Ground state of 25 particles with the inverse-cube repulsion 1/r³ on an oblate spheroid

25 identical classical particles lie on the spheroid ρ² + (z/0.25)² = 1 (ρ is the distance from the z axis). Each of the 300 pairs adds v = 1/r³, with r the straight-line distance. Enclose the lowest energy E₀ over all configurations.

Bounds are rounded outwards (lower ones down, upper ones up). Gaps come from the printed bounds.

The tangent in r² at r = 1.44 gives v ≥ 0.83724 − 0.24226r² (rounded outwards). All points lie in a ball of squared radius 1, so Σ_pairs r² ≤ 625, and E₀ ≥ 99. A regular 25-gon at ρ = 1 has the distances 0.251, 0.497, 0.736, 0.964, 1.176, 1.369, 1.541, 1.689, 1.81, 1.902, 1.965, 1.996. Unrounded, they give v = 63.5, 8.13, 2.51, 1.12, 0.616, 0.390, 0.273, 0.208, 0.169, 0.145, 0.132, 0.126, so E₀ ≤ 1933.

The best of 600 numerical descents (point group C1), with its particles grouped by place on the meridian, and with distances and energies from the unrounded positions:
particles | ρ | z | azimuths φ (°) | nearest r | Σv within
1 | 2×10⁻⁵ | 0.25 | – | 0.5 | 0
5 | 0.558 | 0.207 | 36 108 180 252 324 | 0.49 to 0.52 | 21.90
13 | 1 | −0.01 to 0.01 | 0 28 55 83 111 138 166 194 222 249 277 305 332 | 0.48 | 146.94
5 | 0.558 | −0.207 | 0 72 144 216 288 | 0.49 to 0.51 | 21.90
1 | 2×10⁻⁵ | −0.25 | – | 0.5 | 0
Pairs between rows add 28.53 (1 with 2), 11.88 (1 with 3), 13.31 (1 with 4), 8.00 (1 with 5), 121.40 (2 with 3), 76.83 (2 with 4), 13.31 (2 with 5), 121.40 (3 with 4), 11.88 (3 with 5), 28.53 (4 with 5). The total, verified and rounded up, gives E₀ ≤ 625.9.

Let K(x, x′) = Σ_m K_m(s, s′) cos m(φ − φ′), s being the place on the meridian. If each K_m is a positive semidefinite form in a few functions of s, then Σ_ij K, with i = j included, is a sum of squares. Subtracting it and sharing the one-body terms among the pairs gives E₀ ≥ 300 min [v − 2K(x, x′) + W(x) + W(x′)] with W = −K(x, x)/24. With functions adapted to the trial configuration above, a semidefinite program picks K at sampled positions, and the minimum is then bounded rigorously on small cells that cover all positions. Its dual, the relaxed optimum, is a pair distribution that no configuration need have. The table gives its (uncertified) particle count and mean z in zones cut midway between the rows above. Gaps are relative to 25a|v′(a)| = 678, with a = 0.480 the median nearest distance.
functions for m = 0, 1, … | relaxed optimum | lower bound | gap | seconds
4 2 1 1 1 | 1.33 at 0.24, 1.11 at 0.2, 19.97 at ≈0, 1.48 at −0.2, 1.11 at −0.24 | 377 | 37% | 7.4
6 3 3 2 1 1 1 | 0.65 at 0.24, 3.34 at 0.22, 17.13 at ≈0, 3.6 at −0.22, 0.28 at −0.24 | 514 | 17% | 6.8
8 6 5 4 3 3 1 1 1 1 | 0.66 at 0.25, 4.54 at 0.21, 14.6 at ≈0, 4.51 at −0.21, 0.69 at −0.25 | 601.9 | 3.5% | 8.3
11 9 7 7 6 5 5 3 3 2 1 1 1 1 | 0.76 at 0.25, 5.08 at 0.21, 13.3 at ≈0, 5.09 at −0.21, 0.77 at −0.25 | 622.2 | 0.55% | 26
13 11 11 9 9 8 7 6 5 5 4 3 3 2 1 1 1 1 | 0.77 at 0.25, 5.02 at 0.21, 13.43 at ≈0, 5.02 at −0.21, 0.76 at −0.25 | 623.1 | 0.41% | 56

A harmonic costs nothing on a thin ring where its own sum vanishes. On the trial's largest row, the unrounded angles give Σ_ij cos m(φ − φ′) = 0, 0, 0.002, 0, 0, 9×10⁻⁹, 6×10⁻⁷, 0, 3×10⁻⁹, 0.02, 0, 0, 168.93, 0 for m = 1 to 14. Of the best kernel's gap of 2.8 (with shares from unrounded values), 18% is the trial's Σ_ij K, led by m = 0 (16%). Passing from sampled positions to whole cells loses 60%, and the rest is pairs above the minimum.

The number n of particles with |z| < 0.25 cos(3π/32) ≈ 0.239 is 23 in the trial and 23.47 in the best kernel's relaxed optimum. Once n is fixed, pairs with two, one or no particles there can have separate minima. For n = 23 a new kernel gives 253 × 2.068 + 46 × 2.147 + 1 × 2.3018 ≥ 624.2. One more kernel is made for n = 0 to 22 together and one for n = 24 to 25 together (198 s in all), and each n takes the best bound from any kernel, the earlier ones included:
n | E, at least
0 to 20 | 635.3
21 | 631.3
22 | 627.3
23 | 624.2
24 | 624.4
25 | 627.5
Bounds above 625.9 rule out all but n = 23 and 24 for a ground state. In all, 624.2 ≤ E₀ ≤ 625.9, a gap of 0.25% against the tangent's 78%.